Casimir bounds for spins 1/2 on a square orthobicupola

All 16 sites have spin s = 1/2. H = Σ J Sᵢ·Sⱼ over 32 bonds:
J = 1 on the path 1–2–…–8, 1–8, 1–9, 1–13, 2–9, 2–13, 3–10, 3–14, 4–10, 4–14, 5–11, 5–15, 6–11, 6–15, 7–12, 7–16, 8–12, 8–16, 9–10, 9–12, 10–11, 11–12, 13–14, 13–16, 14–15, 15–16
Bound E₀, the lowest of its 65,536 energies, by splitting H into solvable pieces.

Bounds are rounded outwards (lower ones down, upper ones up). Gaps, the slack and its shares come from the printed numbers.

If H is a sum of pieces, E₀ is at least the sum of their lowest eigenvalues. S(A) sums the spins on the sites A, so S(A)² = Σ s(s+1) + 2Σ Sᵢ·Sⱼ. Two such spins of sizes a and b, coupled to c (written a ⊗ b → c), have S(A)·S(B) = [c(c+1) − a(a+1) − b(b+1)]/2. Images are under the 16 symmetries generated by (1 2)(3 8)(4 7)(5 6)(10 12)(14 16), (9 13)(10 14)(11 15)(12 16) and (1 4)(2 3)(5 8)(6 7)(9 10)(11 12)(13 14)(15 16).

Minimizing each bond, E₀ ≥ −32×(1/2)×(1/2 + 1) = −24. That would need S₁·S(2,8,9,13) = −4×0.75 = −3, below its minimum −1.5.

A star is a site with some of its neighbours. A linear program shares the couplings among stars:
  0.5 S₁·S(2,8,9,13) ≥ −0.5×(1/2)×(2 + 1) = −0.75 [8 images]
  0.5 S₉·S(1,2,10,12) ≥ −0.5×(1/2)×(2 + 1) = −0.75 [8 images]
Pairs in several pieces get their full J: 2×0.5 = 1 on 1–2, 1–8, 1–9, 9–10 (and pairs equivalent by symmetry). So E₀ ≥ −8×0.75 − 8×0.75 = −12. Triangles such as S(1,2,9)² gain nothing. Bicliques such as S(1,2)·S(9,13) gain nothing.

S(A)², S(B)² and S(A)·S(B) commute, so mixed pieces are solvable too, bonded or not:
  0.454 S₁·S(2,8,9,13) + 0.057 S(2,8,9,13)² is least at 1/2 ⊗ 1 → 1/2: 0.454×(−1) + 0.057×2 = −0.34 [8 images]
  −0.04 S(1,2)·S(9,10,12) + 0.01 S(1,2)² + 0.014 S(9,10,12)² is least at 1 ⊗ 1/2 → 3/2: −0.04×0.5 + 0.01×2 + 0.014×0.75 = 0.0105 [8 images]
  0.472 S₉·S(1,2,10,12) + 0.059 S(1,2,10,12)² is least at 1/2 ⊗ 2 → 3/2: 0.472×(−1.5) + 0.059×6 = −0.354 [8 images]
  −0.092 S(1,4)·S(2,3) + 0.046 S(2,3)² is least at 1 ⊗ 1 → 2: −0.092×1 + 0.046×2 = 0 [4 images]
  −0.022 S₁·S₃ ≥ −0.022×(1/2)×(1/2) = −0.0055; likewise S₁·S₇, S₂·S₄, S₂·S₈, S₃·S₅, S₄·S₆, S₅·S₇ and S₆·S₈
  −0.078 S₁·S₁₀ ≥ −0.078×(1/2)×(1/2) = −0.0195 [16 images]
  −0.192 S₁·S₁₂ ≥ −0.192×(1/2)×(1/2) = −0.048 [16 images]
  −0.292 S₉·S₁₁ ≥ −0.292×(1/2)×(1/2) = −0.073; likewise S₁₀·S₁₂, S₁₃·S₁₅ and S₁₄·S₁₆
  −0.228 S₉·S₁₃ ≥ −0.228×(1/2)×(1/2) = −0.057; likewise S₁₀·S₁₄, S₁₁·S₁₅ and S₁₂·S₁₆
Pairs in several pieces get their full J: 2×0.454 + 2×0.118 + 2×0.02 − 2×0.092 = 1 on 1–2; 0.114 − 0.022 − 0.092 = 0 on 1–3; 2×0.454 + 0.092 = 1 on 1–8; 0.472 + 0.454 + 0.114 − 0.04 = 1 on 1–9; 0.118 − 0.04 − 0.078 = 0 on 1–10; 0.118 + 0.114 − 0.04 − 0.192 = 0 on 1–12; 2×0.472 + 2×0.028 = 1 on 9–10; 2×0.118 + 2×0.028 − 0.292 = 0 on 9–11; 2×0.114 − 0.228 = 0 on 9–13 (and pairs equivalent by symmetry). Subtract the squares' s(s+1) terms, 4.576×0.75 = 3.432. So E₀ ≥ −8×0.34 + 8×0.0105 − 8×0.354 − 8×0.0055 − 16×0.0195 − 16×0.048 − 4×0.073 − 4×0.057 − 3.432 = −10.544.

Any state's mean energy bounds E₀ from above. A collinear state with 3, 4, 7, 8, 9, 11, 13, 15 down frustrates 1–2, 3–4, 5–6, 7–8 and gives −28×0.25 + 4×0.25 = −6. In a coupled state Sᵢ acts as gᵢS(A) (projection theorem), with g = 1 at first. Joining A to B adds the energy K times the product S(A)·S(B), where K = Σ J gᵢgⱼ over the bonds between them:
  Align S(1,12,16) to 3/2: g = 1/3.
  Align S(3,9,13) to 3/2: g = 1/3.
  Align S(5,10,14) to 3/2: g = 1/3.
  Align S(7,11,15) to 3/2: g = 1/3.
  S₂ with S(3,9,13), 1/2 ⊗ 3/2 → 1: product (2 − 0.75 − 3.75)/2 = −1.25, K = 3×1×(1/3) = 1, energy −1.25; g scales by (0.75 − 1.25)/2 = −1/4 and 5/4.
  S(1,12,16) with S₈, 3/2 ⊗ 1/2 → 1: product (2 − 3.75 − 0.75)/2 = −1.25, K = 3×1×(1/3) = 1, energy −1.25; g scales by (3.75 − 1.25)/2 = 5/4 and −1/4.
  S₆ with S(7,11,15), 1/2 ⊗ 3/2 → 1: product (2 − 0.75 − 3.75)/2 = −1.25, K = 3×1×(1/3) = 1, energy −1.25; g scales by (0.75 − 1.25)/2 = −1/4 and 5/4.
  S(2,3,9,13) with S(6,7,11,15), 1 ⊗ 1 → 2: product (6 − 2 − 2)/2 = 1, K = 0, energy 0; g scales by 1/2 and 1/2.
  S₄ with S(5,10,14), 1/2 ⊗ 3/2 → 1: product (2 − 0.75 − 3.75)/2 = −1.25, K = 3×1×(1/3) = 1, energy −1.25; g scales by (0.75 − 1.25)/2 = −1/4 and 5/4.
  S(1,8,12,16) with S(4,5,10,14), 1 ⊗ 1 → 2: product (6 − 2 − 2)/2 = 1, K = 0, energy 0; g scales by 1/2 and 1/2.
  S(1,4,5,8,10,12,14,16) with S(2,3,6,7,9,11,13,15), 2 ⊗ 2 → 0: product (0 − 6 − 6)/2 = −6, K = 4×1×(−1/8)×(5/24) + 16×1×(5/24)×(5/24) = 85/144, energy −85/24.
So E₀ ≤ −4×1.25 − 85/24 = −205/24, with S = 0.

method | certified E₀ | relative gap to −9.4523
32 bonds | ≥ −24.0000 | 154%
+ 176 stars | ≥ −12.0000 | 27%
+ 8 triangles | ≥ −12.0000 | 27%
+ 14 bicliques | ≥ −12.0000 | 27%
76 pieces as above | ≥ −10.5440 | 12%
best mixed pieces found on pairs, ≤ 6 connected sites, stars or bicliques (0.2 s) | ≥ −10.4326 | 10%
SDP, ⟨O†O⟩ ≥ 0 for O linear in the spins (15 moments, <0.1 s) | ≥ −18.0001 | 90%
SDP, O quadratic (431 moments, 0.9 s) | ≥ −9.6527 | 2.1%
collinear | ≤ −6.0000 | 37%
coupled | ≤ −8.5416 | 9.6%
matrix-product state (70 multiplets kept, S = 0, 1 s) | ≤ −9.4523 | 0

Uncertified ⟨Sᵢ·Sⱼ⟩, averaged over images, in the matrix-product state (coupled state in brackets): 0.121 (0.156) on 1–2, −0.514 (−0.417) on 1–8, −0.317 (−0.339) on 1–9, −0.351 (−0.260) on 9–10. The last split's slack, −9.4523 + 10.544 = 1.0917, divides among its pieces by how far their means in that state (from unrounded correlations) exceed their minima:
piece | mean | minimum | share with images
0.454 S₁·S(2,8,9,13) + 0.057 S(2,8,9,13)² | −0.311 | −0.34 | 21%
−0.04 S(1,2)·S(9,10,12) + 0.01 S(1,2)² + 0.014 S(9,10,12)² | 0.0327 | 0.0105 | 16%
−0.192 S₁·S₁₂ | −0.0373 | −0.048 | 16%
0.472 S₉·S(1,2,10,12) + 0.059 S(1,2,10,12)² | −0.334 | −0.354 | 15%
−0.078 S₁·S₁₀ | −0.0117 | −0.0195 | 11%
−0.092 S(1,4)·S(2,3) + 0.046 S(2,3)² | 0.016 | 0 | 6%
−0.022 S₁·S₃ | 0.0020 | −0.0055 | 5%
−0.292 S₉·S₁₁ | −0.059 | −0.073 | 5%
−0.228 S₉·S₁₃ | −0.046 | −0.057 | 4%
Rounding makes the shares total 99%.